A particle in a convex triangle

The vertices are A(0, 0), B(3, 2) and C(2, 3). Bound the lowest eigenvalue λ of the continuum −∇² with hard walls.

Bounds are rounded outwards (lower ones down, upper ones up), and mean energies are rounded up. Gaps come from the printed bounds.

Each side has a linear function d that vanishes on it, and a point's distance from it is d/|∇d|.

side | function | length | value at (2, 2) | length/distance
AB | d₁ = 3y − 2x | √13 | 2 | 13/2
BC | d₂ = 5 − x − y | √2 | 1 | 2
CA | d₃ = 3x − 2y | √13 | 2 | 13/2

The area is S = 2.5, the perimeter P = 8.6253, and the last column adds up to Q = 15.000. As d₁ + d₂ + d₃ = 5, the inradius is R ≤ 5/(√13 + √2 + √13) ≤ 0.5797. With j = 2.4048255… the first zero of J₀, the classical inequalities for convex regions give:

name | inequality | bound
Hersch | λ ≥ (π/2R)² | 7.342
Makai | λ ≥ (πP/4S)² | 7.342
Faber–Krahn | λ ≥ πj²/S | 7.267
Pólya–Szegő | λ ≤ j²Q/2S | 17.35
Pólya | λ ≤ (πP/2S)² | 29.38

Next, |∇ψ|² = (∂yψ)² + (∂xψ)². The longest chords in these directions are (5/3)×(0, 1) (between C and (2, 4/3)) and (5/3)×(1, 0) (between B and (4/3, 2)). On a chord t×v, the squared derivative along v costs at least π²/t², so λ ≥ π²(9/25 + 9/25) ≥ 7.106.

Barta's bound is the infimum of −∇²φ/φ for a positive φ. With φ = d₁ d₂^0.9 d₃ that ratio is

0.18/d₂² + 1.8/(d₁d₂) + 24/(d₁d₃) + 1.8/(d₂d₃).

Exact Bernstein coefficients on 8 triangles show it to be at least 7.84. At (2.1, 2.1), where d = (2.1, 0.8, 2.1), it is 7.866. This bound is at least as good as Makai's.

Crouzeix–Raviart elements prove λ₂ ≥ 20.1, so Temple's bound is mean − variance/(20.1 − mean). The trial states are d₁d₂d₃ times a polynomial. The mean energy and variance below belong to the polynomial that is best for Temple, and Rayleigh's upper bound has its own.

degree | terms | mean | variance | Temple | Rayleigh | gap/Rayleigh | time
0 | 1 | 15.69 | 214 | no bound | 15.69 | – | 7 ms
1 | 3 | 12.45 | 40.0 | 7.22 | 12.27 | 41% | 7 ms
2 | 6 | 12.35 | 14.04 | 10.53 | 12.08 | 13% | 10 ms
4 | 15 | 11.8217 | 0.321 | 11.782 | 11.810 | 0.24% | 20 ms
6 | 28 | 11.8168 | 0.1102 | 11.8034 | 11.8065 | 0.026% | 30 ms
8 | 45 | 11.80668 | 0.00765 | 11.80575 | 11.80638 | 0.0053% | 40 ms

Lehmann–Goerisch with 421 quintic finite-element functions gives 11.80637 ≤ λ ≤ 11.80638.